Three-index conditions on a few orbitals: H₃GeCH₂ with Ge–C at 3.3 Å, (7e, 7o)

The model geometry is Cs, with these bond lengths in Å: Ge–C 1.92; C–H1, C–H2 1.09; Ge–H3 1.54; Ge–H4, Ge–H5 1.54. Angles: H3–Ge–C 111°, H4–Ge–C 110°, H1–C–Ge 122°. Dihedrals: H3–Ge–C–H1 −89°, H4–Ge–C–H1 31°, H5–Ge–C–H1 151°. From there Ge–C is set to 3.3 Å, the pieces moving rigidly. H is the Coulomb Hamiltonian of 7 electrons in the 7 natural orbitals of a ²A′ CASSCF/cc-pVDZ solution, with 18 inner orbitals (13 a′, 5 a″) kept full. This finite model is defined by its integrals in double precision, and its lower bounds say nothing about the continuum.

Orbitals (Cs labels; main atomic weights):
1 (a′): σ(C–H); C 2s 49%, H1/H2 1s 42%
2 (a″): σ(C–H); C 2p 54%, H1/H2 1s 45%
3 (a′): σ(Ge–C); C 2p 41%, Ge 4p 37%
4 (a′): C 2p
5 (a′): σ*(Ge–C); Ge 4p 40%, C 2p 34%
6 (a′): σ*(C–H); H1/H2 1s 54%, C 2s 28%
7 (a″): σ*(C–H); H1/H2 1s 55%, C 2p 42%

The determinant Φ with occupations |2221000⟩ and unpaired spins up lies at −2115.8848 hartree. E is H's lowest doublet eigenvalue, in millihartree (mEh) from there, and −E will be called the correlation energy. On which orbitals must T1 and T2′ be imposed to mend the DQG lower bound?

Energy bounds are rounded outwards (lower ones down, upper ones up). The gaps and percentages that follow come from the printed numbers.

⟨H⟩ is linear in the one- and two-electron density matrices (the moments), so its minimum under conditions that every state obeys is a lower bound, here certified in interval arithmetic. The minimizing moments are called the optimum. With annihilators a, occupations n = a†a and their total N, ⟨B†B⟩ ≥ 0 for any linear combination B of monomials aa (D), a†a† (Q) or a†a (G). For aaa (T1) or a†aa (T2), the three-electron terms cancel in ⟨B†B + BB†⟩ ≥ 0. T2′ is ⟨B†B + CC†⟩ ≥ 0, where C is of type a†aa and B adds single annihilators to it. With S_z = S = 1/2, the sum rules are ⟨X(N↑ − 4)⟩ = ⟨X(N↓ − 3)⟩ = ⟨XS₊⟩ = 0 for X = 1 or a†a.

Full CI (404 ²A′ functions) gives a state Ψ with the leading weights |2221000⟩ 0.719, |2201200⟩ 0.147, |2211100⟩ 0.108, |1121011⟩ 0.0044, |2021002⟩ 0.0031, |1221010⟩ 0.0026 and occupations 1.981, 1.974, 1.585, 1.000, 0.416, 0.022, 0.022. Ψ proves E ≤ −121.259 and is numerically exact, so a lower bound's gap to that is its own slack. DQG gives E ≥ −133.89 in 1 s, a gap of 12.631 mEh, or 10% of the correlation energy.

Restricted to k orbitals, T1 and T2′ are matrices with one row for each operator, or C(2k,3) + 2k C(2k,2) + 2k rows. The DQG optimum, with (uncertified) occupations 1.973, 1.968, 1.583, 0.998, 0.423, 0.028, 0.027, violates them by over 10⁻⁵ on 10 of the 21 pairs, 34 of the 35 triples and 35 of the 35 quadruples of orbitals. An eigenvalue is the least value of a condition's mean square over B with coefficients of norm 1. Each line below adds the conditions on one of the most violated sets to DQG, or on all sets of a size at once, as separate matrices.
orbitals | rows | lowest eigenvalue | E ≥ | DQG gap closed
{1,7} | 32 | −0.0034 | −133.73 | 1.3%
{4,7} | 32 | −0.0026 | −133.86 | 0.2%
{1,4,6} | 116 | −0.0062 | −133.18 | 5.6%
{1,2,6} | 116 | −0.0047 | −133.36 | 4.2%
{1,5,6} | 116 | −0.0040 | −133.66 | 1.8%
{1,3,5,6} | 288 | −0.0094 | −131.82 | 16%
{1,4,5,6} | 288 | −0.0072 | −132.65 | 9.8%
{1,3,4,6} | 288 | −0.0070 | −132.85 | 8.2%
{1,2,6,7} | 288 | −0.0064 | −131.69 | 17%
all pairs | 672 | – | −133.68 | 1.7%
all triples | 4060 | – | −131.52 | 19%

Now grow the best of those quadruples, 1, 2 [σ(C–H)] and 6, 7 [σ*(C–H)], by adding each time the orbital that exposes the lowest eigenvalue. The DQG optimum violates T1 on the set. Take B₁ = a₇↑a₆↓a₆↑ and B₂ = a₇↑a₂↓a₂↑ (braces are anticommutators).
rounded mean of | Ψ | DQG
{B₁†, B₁} = n₆↑n₆↓n₇↑ + (1−n₆↑)(1−n₆↓)(1−n₇↑) = 1 − n₆↑ − n₆↓ − n₇↑ + n₆↑n₆↓ + n₆↑n₇↑ + n₆↓n₇↑ | 0.9756 | 0.9832
{B₂†, B₂} = n₂↑n₂↓n₇↑ + (1−n₂↑)(1−n₂↓)(1−n₇↑) | 0.0032 | 0.0006
{B₁†, B₂} = [n₇↑ + (1−n₇↑)]a†₆↑a†₆↓a₂↓a₂↑ = a†₆↑a†₆↓a₂↓a₂↑ | −0.0448 | −0.0623
In the last column the cross term's size exceeds the Cauchy–Schwarz limit √(0.9832×0.0006) = 0.0243. For B = B₁ + 10B₂, ⟨B†B + BB†⟩ = 0.9832 + 100×0.0006 − 20×0.0623 = −0.2028, against 0.3996 in Ψ.
The DQG optimum violates T2′ on the set. Take B₁ = a†₆↓a₂↓a₁↓ and B₂ = a†₂↑a₆↑a₁↓.
rounded mean of | Ψ | DQG
{B₁†, B₁} = n₁↓n₂↓(1−n₆↓) + (1−n₁↓)(1−n₂↓)n₆↓ = n₆↓ + n₁↓n₂↓ − n₁↓n₆↓ − n₂↓n₆↓ | 0.976 | 0.984
{B₂†, B₂} = n₁↓(1−n₂↑)n₆↑ + (1−n₁↓)n₂↑(1−n₆↑) | 0.004 | 0.000
{B₁†, B₂} = [n₁↓ + (1−n₁↓)]a†₂↑a†₂↓a₆↓a₆↑ = a†₂↑a†₂↓a₆↓a₆↑ | −0.045 | −0.062
In the last column B₂ has a mean square of about zero, which by Cauchy–Schwarz leaves no room for such a cross term. For B = B₁ + 10B₂, ⟨B†B + BB†⟩ = 0.984 + 100×0.000 − 20×0.062 = −0.256, against 0.476 in Ψ. With 288 rows on {1,2,6,7} (1.2 s), E ≥ −131.69: 17% of the DQG gap is closed.

Adding orbital 3, 4 or 5 would expose an eigenvalue of −0.0060, −0.0053 or −0.0071, so 5 [σ*(Ge–C)] is next. The previous optimum violates T1 on the enlarged set. Take B₁ = a₇↑a₅↑a₂↑ and B₂ = a₇↑a₆↑a₂↑.
rounded mean of | Ψ | optimum
{B₁†, B₁} = n₂↑n₅↑n₇↑ + (1−n₂↑)(1−n₅↑)(1−n₇↑) = 1 − n₂↑ − n₅↑ − n₇↑ + n₂↑n₅↑ + n₂↑n₇↑ + n₅↑n₇↑ | 0.0033 | 0.0009
{B₂†, B₂} = n₂↑n₆↑n₇↑ + (1−n₂↑)(1−n₆↑)(1−n₇↑) | 0.0006 | 0.0002
{B₁†, B₂} = [n₂↑n₇↑ − (1−n₂↑)(1−n₇↑)]a†₅↑a₆↑ = −(1 − n₂↑ − n₇↑)a†₅↑a₆↑ | 0.0007 | 0.0015
In the last column the cross term's size exceeds the Cauchy–Schwarz limit √(0.0009×0.0002) = 0.0004. For B = B₁ − B₂, ⟨B†B + BB†⟩ = 0.0009 + 0.0002 − 2×0.0015 = −0.0019, against 0.0025 in Ψ.
The previous optimum violates T2′ on the enlarged set. Take B₁ = a†₇↓a₇↑a₁↑ and B₂ = a†₅↓a₇↑a₂↑.
rounded mean of | Ψ | optimum
{B₁†, B₁} = n₁↑n₇↑(1−n₇↓) + (1−n₁↑)(1−n₇↑)n₇↓ = n₇↓ + n₁↑n₇↑ − n₁↑n₇↓ − n₇↑n₇↓ | 0.0071 | 0.0048
{B₂†, B₂} = n₂↑(1−n₅↓)n₇↑ + (1−n₂↑)n₅↓(1−n₇↑) | 0.0033 | 0.0010
{B₁†, B₂} = −[n₇↑ + (1−n₇↑)]a†₁↑a†₅↓a₇↓a₂↑ = −a†₁↑a†₅↓a₇↓a₂↑ | 0.0013 | 0.0034
In the last column the cross term's size exceeds the Cauchy–Schwarz limit √(0.0048×0.0010) = 0.0022. For B = B₁ − 2B₂, ⟨B†B + BB†⟩ = 0.0048 + 4×0.0010 − 4×0.0034 = −0.0048, against 0.0151 in Ψ. With 580 rows on {1,2,5,6,7} (1.8 s), E ≥ −128.31: 44% of the DQG gap is closed.

Adding orbital 3 or 4 would expose an eigenvalue of −0.0089 or −0.0056, so 3 [σ(Ge–C)] is next. The previous optimum violates T1 on the enlarged set. Take B₁ = a₅↓a₅↑a₂↓, B₂ = a₇↓a₃↓a₃↑ and B₃ = a₇↓a₅↑a₃↓, with {B₁†, B₂} = 0.
rounded mean of | Ψ | optimum
{B₁†, B₁} = n₂↓n₅↑n₅↓ + (1−n₂↓)(1−n₅↑)(1−n₅↓) = 1 − n₂↓ − n₅↑ − n₅↓ + n₂↓n₅↑ + n₂↓n₅↓ + n₅↑n₅↓ | 0.1570 | 0.1542
{B₂†, B₂} = n₃↑n₃↓n₇↓ + (1−n₃↑)(1−n₃↓)(1−n₇↓) | 0.1555 | 0.1493
{B₃†, B₃} = n₃↓n₅↑n₇↓ + (1−n₃↓)(1−n₅↑)(1−n₇↓) | 0.0203 | 0.0187
{B₁†, B₃} = [n₅↑ + (1−n₅↑)]a†₂↓a†₅↓a₇↓a₃↓ = a†₂↓a†₅↓a₇↓a₃↓ | −0.0124 | −0.0184
{B₂†, B₃} = −[n₃↓n₇↓ − (1−n₃↓)(1−n₇↓)]a†₃↑a₅↑ = (1 − n₃↓ − n₇↓)a†₃↑a₅↑ | 0.0507 | 0.0536
For B = B₁ − 2B₂ + 6B₃, the last column gives ⟨B†B + BB†⟩ = 0.1542 + 4×0.1493 + 36×0.0187 − 12×0.0184 − 24×0.0536 = −0.0826, against 0.1442 in Ψ.
The previous optimum violates T2′ on the enlarged set. Take B₁ = a†₇↓a₅↓a₅↑, B₂ = a†₂↓a₃↓a₃↑ and B₃ = a†₂↓a₅↑a₃↓, with {B₁†, B₂} = 0.
rounded mean of | Ψ | optimum
{B₁†, B₁} = n₅↑n₅↓(1−n₇↓) + (1−n₅↑)(1−n₅↓)n₇↓ = n₇↓ + n₅↑n₅↓ − n₅↑n₇↓ − n₅↓n₇↓ | 0.1557 | 0.1539
{B₂†, B₂} = (1−n₂↓)n₃↑n₃↓ + n₂↓(1−n₃↑)(1−n₃↓) | 0.1574 | 0.1525
{B₃†, B₃} = (1−n₂↓)n₃↓n₅↑ + n₂↓(1−n₃↓)(1−n₅↑) | 0.0206 | 0.0195
{B₁†, B₃} = −[n₅↑ + (1−n₅↑)]a†₂↓a†₅↓a₇↓a₃↓ = −a†₂↓a†₅↓a₇↓a₃↓ | 0.0124 | 0.0184
{B₂†, B₃} = −[(1−n₂↓)n₃↓ − n₂↓(1−n₃↓)]a†₃↑a₅↑ = (n₂↓ − n₃↓)a†₃↑a₅↑ | 0.0502 | 0.0535
For B = B₁ + 2B₂ − 6B₃, the last column gives ⟨B†B + BB†⟩ = 0.1539 + 4×0.1525 + 36×0.0195 − 12×0.0184 − 24×0.0535 = −0.0389, against 0.1733 in Ψ. With 1,024 rows on {1,2,3,5,6,7} (2.8 s), E ≥ −122.764: 88% of the DQG gap is closed.

Orbital 4 [C 2p] comes last. With 1,652 rows on {1,2,3,4,5,6,7} (9.8 s), E ≥ −121.507: 98% of the DQG gap is closed, and 0.248 mEh (0.20% of the correlation energy) is left.

Leaving one orbital out loses part of the full gain, from DQG to T1 and T2′ on all orbitals:
orbital | occupation in Ψ | E ≥ | share of the full gain lost
1 [σ(C–H)] | 1.981 | −130.46 | 72%
2 [σ(C–H)] | 1.974 | −127.23 | 46%
3 [σ(Ge–C)] | 1.585 | −126.34 | 39%
4 [C 2p] | 1.000 | −122.764 | 10%
5 [σ*(Ge–C)] | 0.416 | −126.55 | 41%
6 [σ*(C–H)] | 0.022 | −129.96 | 68%
7 [σ*(C–H)] | 0.022 | −127.55 | 49%

So 6 of the 7 orbitals, with 62% of the rows, bring 90% of what all 7 gain.